A particle in a polyiamond of 32 triangles

·· ·· ·· ·· ·· ·· ▲A ·· ··
▼B ▲C ▼D ▲E ▼F ▲G ▼H ▲I ▼J
▲K ▼L ▲M ▼N ▲O ▼P ▲Q ▼R ▲S
▼T ▲U ▼V ▲W ▼X ▲Y ▼Z ▲a ▼b
·· ·· ▲c ▼d ▲e ▼f ·· ·· ··

These equilateral triangles of side 1 are joined along their common edges. Bound the lowest eigenvalue λ₁ of the continuum −∇² with hard walls. How much must be known about the higher levels?

Bounds are rounded outwards (lower ones down, upper ones up), and the tabulated levels μ are rounded down and Ritz values up. Gaps come from the printed bounds.

The area is 8√3, so Faber–Krahn gives λ₁ ≥ 1.311. Along the three lattice directions, chord lengths ℓ are at most (5, 5, 4) in O, W and X; (5, 4, 4) in Y; (5, 5, 3) in G, H and P. Each chord costs at least π²/ℓ², |∇ψ|² is 2/3 of the three squared derivatives' sum, and no triangle, listed or not, has a smaller Σ1/ℓ² than the first, so λ₁ ≥ (2π²/3)(1/25 + 1/25 + 1/16) ≥ 0.9376.

Crouzeix–Raviart functions are linear on each triangle and match only at edge midpoints. Their lowest level μ obeys μu = 16u − 4s, where s sums u over the other edges of an edge's two triangles. By Collatz–Wielandt, the largest s/u for any positive u on the 39 inner edges bounds μ from below:

edge | u | s | s/u ≤
AH | 25 | 51 + 39 = 90 | 3.600
BC | 17 | 25 + 36 = 61 | 3.589
CD | 25 | 17 + 36 + 38 = 91 | 3.640
CL | 36 | 17 + 25 + 30 + 59 = 131 | 3.639
DE | 38 | 25 + 42 + 69 = 136 | 3.579
EF | 42 | 38 + 69 + 46 = 153 | 3.643
EN | 69 | 38 + 42 + 79 + 92 = 251 | 3.638
FG | 46 | 42 + 51 + 75 = 168 | 3.653
GH | 51 | 25 + 46 + 75 + 39 = 185 | 3.628
GP | 75 | 46 + 51 + 94 + 82 = 273 | 3.640
HI | 39 | 25 + 51 + 23 + 43 = 142 | 3.642
IJ | 23 | 39 + 43 = 82 | 3.566
IR | 43 | 39 + 23 + 62 + 33 = 157 | 3.652
KL | 30 | 36 + 13 + 59 = 108 | 3.600
KT | 13 | 30 + 16 = 46 | 3.539
LM | 59 | 36 + 30 + 79 + 68 = 213 | 3.611
MN | 79 | 69 + 59 + 68 + 92 = 288 | 3.646
MV | 68 | 59 + 79 + 42 + 67 = 247 | 3.633
NO | 92 | 69 + 79 + 94 + 94 = 336 | 3.653
OP | 94 | 75 + 92 + 94 + 82 = 343 | 3.649
OX | 94 | 92 + 94 + 80 + 77 = 343 | 3.649
PQ | 82 | 75 + 94 + 62 + 68 = 299 | 3.647
QR | 62 | 43 + 82 + 68 + 33 = 226 | 3.646
QZ | 68 | 82 + 62 + 63 + 40 = 247 | 3.633
RS | 33 | 43 + 62 + 14 = 119 | 3.607
Sb | 14 | 33 + 15 = 48 | 3.429
TU | 16 | 13 + 42 = 55 | 3.438
UV | 42 | 68 + 16 + 67 = 151 | 3.596
VW | 67 | 68 + 42 + 80 + 54 = 244 | 3.642
WX | 80 | 94 + 67 + 54 + 77 = 292 | 3.650
Wd | 54 | 67 + 80 + 23 + 27 = 197 | 3.649
XY | 77 | 94 + 80 + 63 + 44 = 281 | 3.650
YZ | 63 | 68 + 77 + 44 + 40 = 229 | 3.635
Yf | 44 | 77 + 63 + 20 = 160 | 3.637
Za | 40 | 68 + 63 + 15 = 146 | 3.650
ab | 15 | 14 + 40 = 54 | 3.600
cd | 23 | 54 + 27 = 81 | 3.522
de | 27 | 54 + 23 + 20 = 97 | 3.593
ef | 20 | 44 + 27 = 71 | 3.550

So μ ≥ 16 − 4×84/23 = 32/23, from FG and NO. Liu's bound 1/λ₁ ≤ 1/μ + (0.1893h)² allows for what such functions miss on triangles of side h. With h = 1 it gives λ₁ ≥ 1.325. From above, take a continuous piecewise linear ψ with these values on the lattice with h = 1/2, where dots lie on the wall:

                             ·
                           ·   ·
 ·   ·   ·   ·   ·   ·   ·   3   ·   ·   ·
   ·   2   5   7   9   9   8   6   2   ·
     ·   6  11  14  16  15  12   7   ·
   ·   5  11  16  19  19  16  11   5   ·
 ·   3   8  13  17  19  17  13   8   3   ·
   ·   3   7  11  15  15  11   7   3   ·
     ·   ·   ·   8  10   7   ·   ·   ·
           ·   2   5   4   ·
         ·   ·   ·   ·   ·

With Σψ² = 5395 and Σψψ′ = 14498 over neighbouring pairs, λ₁ ≤ 32(16185 − 14498)/(16185 + 14498) ≤ 1.760. On finer meshes, the same two methods give:

h | edges | μ | lower | upper | gap/upper | time
1/2 | 174 | 1.5708 | 1.549 | 1.751 | 12% | 8 ms
1/4 | 732 | 1.616 | 1.610 | 1.679 | 4.1% | 20 ms
1/8 | 3000 | 1.6336 | 1.632 | 1.657 | 1.5% | 40 ms
1/16 | 12144 | 1.63998 | 1.6396 | 1.6485 | 0.54% | 0.5 s (also bounding λ₂ to λ₅)

The finest mesh also proves λ₂ ≥ ρ = 3.36. For a normalized trial state u of energy Λ < ρ and a field σ with div σ = −Λu, let η² = ∫|σ − ∇u|². Lehmann–Goerisch gives 1/λ₁ ≤ 1/Λ + ρη²/(Λ²(ρ − Λ)).

degree | triangles | η² | lower | upper Λ | gap/upper | time
2 | 128 | 0.016 | 1.625 | 1.656 | 1.9% | 10 ms
4 | 128 | 0.0036 | 1.6392 | 1.6463 | 0.43% | 20 ms
2 | 248, graded | 0.0023 | 1.6415 | 1.64606 | 0.28% | 10 ms
4 | 368, graded | 1.75×10⁻⁵ | 1.643975 | 1.644010 | 0.0021% | 40 ms

Keep degree 4 without grading, whose lowest Ritz values are 1.6463, 3.378, 4.561 and 5.978. With n states, ρ must bound level n + 1 and exceed the n-th of these.

n | source of ρ | ρ | λ₁ ≥ | gap/1.6463
1 | two equal discs (Krahn–Szegő) | 2.62 | 1.6366 | 0.59%
1 | h = 1/2 | 3.12 | 1.6386 | 0.47%
1 | h = 1/4 | 3.29 | 1.6390 | 0.44%
1 | h = 1/16 | 3.36 | 1.6392 | 0.43%
2 | h = 1/16 | 4.54 | 1.6406 | 0.35%
4 | h = 1/16 | 7.07 | 1.6415 | 0.29%